Moment bounds for a dimer of face-sharing t₂g ions with six electrons

The cluster has six orbitals and six electrons, with model parameters in eV:
- ions A and B: orbitals a, e and e′ at ε = 0, with e and e′ raised by 0.5; U = 2, J = 0.3
Each atom has Σ εᵢnᵢ + U Σ nᵢ↑nᵢ↓, plus Kanamori's (U − 5J/2)nᵢnⱼ − 2J Sᵢ·Sⱼ + J(c†ᵢ↑c†ᵢ↓cⱼ↓cⱼ↑ + h.c.) for each pair of its orbitals. The hopping −t Σσ (c†ᵢσ cⱼσ + h.c.) has t = 0.2 for A(a)–B(a); t = −0.05 for A(e)–B(e) and A(e′)–B(e′).

E(S) is this finite model's lowest energy with total spin S, measured from 8.6 eV, the rounded minimum without hopping. Do high-degree operators on single atoms or bilinears between atoms give the better lower bound?

Bounds are rounded outwards (lower ones down, upper ones up, after a tiny safety margin that can shift even round values). Gaps and percentages come from the printed numbers, and those marked ≤ are rounded up.

Writing n(s) for n electrons with spin s, the interacting atoms have these lowest energies at and near their fillings:
- A and B: 2(0) at 1.874; 2(1) at 1.6; 3(1/2) at 4.917; 3(3/2) at 4.3; 4(0) at 9.7; 4(1) at 9.1

Without hopping, a lowest state has 3(3/2) on A and 3(3/2) on B, at 4.3 + 4.3. With it, numerical eigenvectors give E(0) ≤ −0.04611, E(1) ≤ −0.03876, E(2) ≤ −0.02369 and E(3) ≤ 0.0001. For certified lower bounds we minimize ⟨H⟩ over symmetric moments that make ⟨X†Y⟩ positive semidefinite for X and Y in one list for the whole cluster, in a state annihilated by Σnᵢ − 6, by the total Sᶻ − S and S⁺, and by operators that lead to an impossible sector. The list always has 1, c, c† and the bilinears within each atom.

One route adds the bilinears between atoms, which gives the D, Q and G conditions. The other makes each interacting atom's density matrix positive, and adds the spin-½ parts of its cubic operators c†cc and quintic ones c†c†ccc, with adjoints, in which just one orbital, a hopping one, appears an odd number of times. For example, with A's orbitals numbered in order, the commutator of c₁↑ with that atom's energy is 2n₁↓c₁↑ + 1.1n₂↑c₁↑ + 1.4n₂↓c₁↑ − 0.3S⁻₂c₁↓ + 0.3c†₁↓c₂↓c₂↑ + 1.1n₃↑c₁↑ + 1.4n₃↓c₁↑ − 0.3S⁻₃c₁↓ + 0.3c†₁↓c₃↓c₃↑. Spin dressing adds Sᶻc↑ + S⁻c↓, with an ion's spin and another atom's hopping electron.

constraints | moments for each S | seconds | E(0) ≥ | E(1) ≥ | E(2) ≥ | gap/|E(0)|
atomic density matrices | 55, 106, 106 | 0.4 | −0.601 | −0.449 | −0.225 | 1203%
those + cubic | 110, 216, 216 | 1.4 | −0.0518 | −0.0448 | −0.0248 | 12%
those + cubic + quintic | 629, 1254, 1254 | 18 | −0.04622 | −0.0414 | −0.02436 | 0.24%
DQG | 47, 96, 96 | 0.4 | −0.0560 | −0.0433 | −0.02370 | 21%
DQG + atomic density matrices | 66, 134, 134 | 0.7 | −0.0560 | −0.0433 | −0.02370 | 21%
both routes | 629, 1260, 1260 | 12 | −0.04622 | −0.0410 | −0.02370 | 0.24%
both + spin dressing | 674, 1368, 1368 | 18 | −0.04614 | −0.03895 | −0.02370 | ≤0.07%

For the singlet, which hopping takes down to −0.0461 eV, the atomic route ends within 0.11 meV, while DQG leaves 9.89 meV. The trial states put the triplet 7.35 meV above the singlet, and the table proves at least 7.16 meV. These are some uncertified optimal moments for S = 0, each rounded on its own, where a hop is Σσ (c†c + h.c.).

mean of | first row | with cubic | DQG | last row | trial state, symmetrized
electrons in A(a) | 1.000 | 1.000 | 1.000 | 1.000 | 1.000
electrons in A(e) | 1.000 | 1.000 | 1.000 | 1.000 | 1.000
spin squared on A | 3.750 | 3.706 | 3.704 | 3.718 | 3.718
hop A(a)–B(a) | 2.000 | 0.427 | 0.485 | 0.408 | 0.408
hop A(e)–B(e) | −2.000 | −0.172 | −0.134 | −0.106 | −0.106
spin product of A and B | −3.750 | −3.706 | −3.704 | −3.718 | −3.718

Scaling every hopping changes the comparison as follows, leaving out rows with a trial energy above −0.005 eV.

S | factor | E(S) ≤ | with cubic | gap | DQG | gap
0 | 0.5 | −0.0115 | −0.0130 | 13% | −0.0142 | 23%
0 | 2 | −0.1834 | −0.2029 | 11% | −0.2157 | 18%
0 | 4 | −0.7058 | −0.7569 | 7.2% | −0.7738 | 9.6%
1 | 0.5 | −0.0096 | −0.0112 | 17% | −0.0108 | 13%
1 | 2 | −0.1576 | −0.1805 | 15% | −0.1750 | 11%
1 | 4 | −0.6324 | −0.6967 | 10% | −0.6735 | 6.5%
2 | 0.5 | −0.005807 | −0.00600 | 3.3% | −0.005808 | ≤0.02%
2 | 2 | −0.10188 | −0.1083 | 6.3% | −0.10189 | ≤0.01%
2 | 4 | −0.47901 | −0.5015 | 4.7% | −0.47902 | ≤0.01%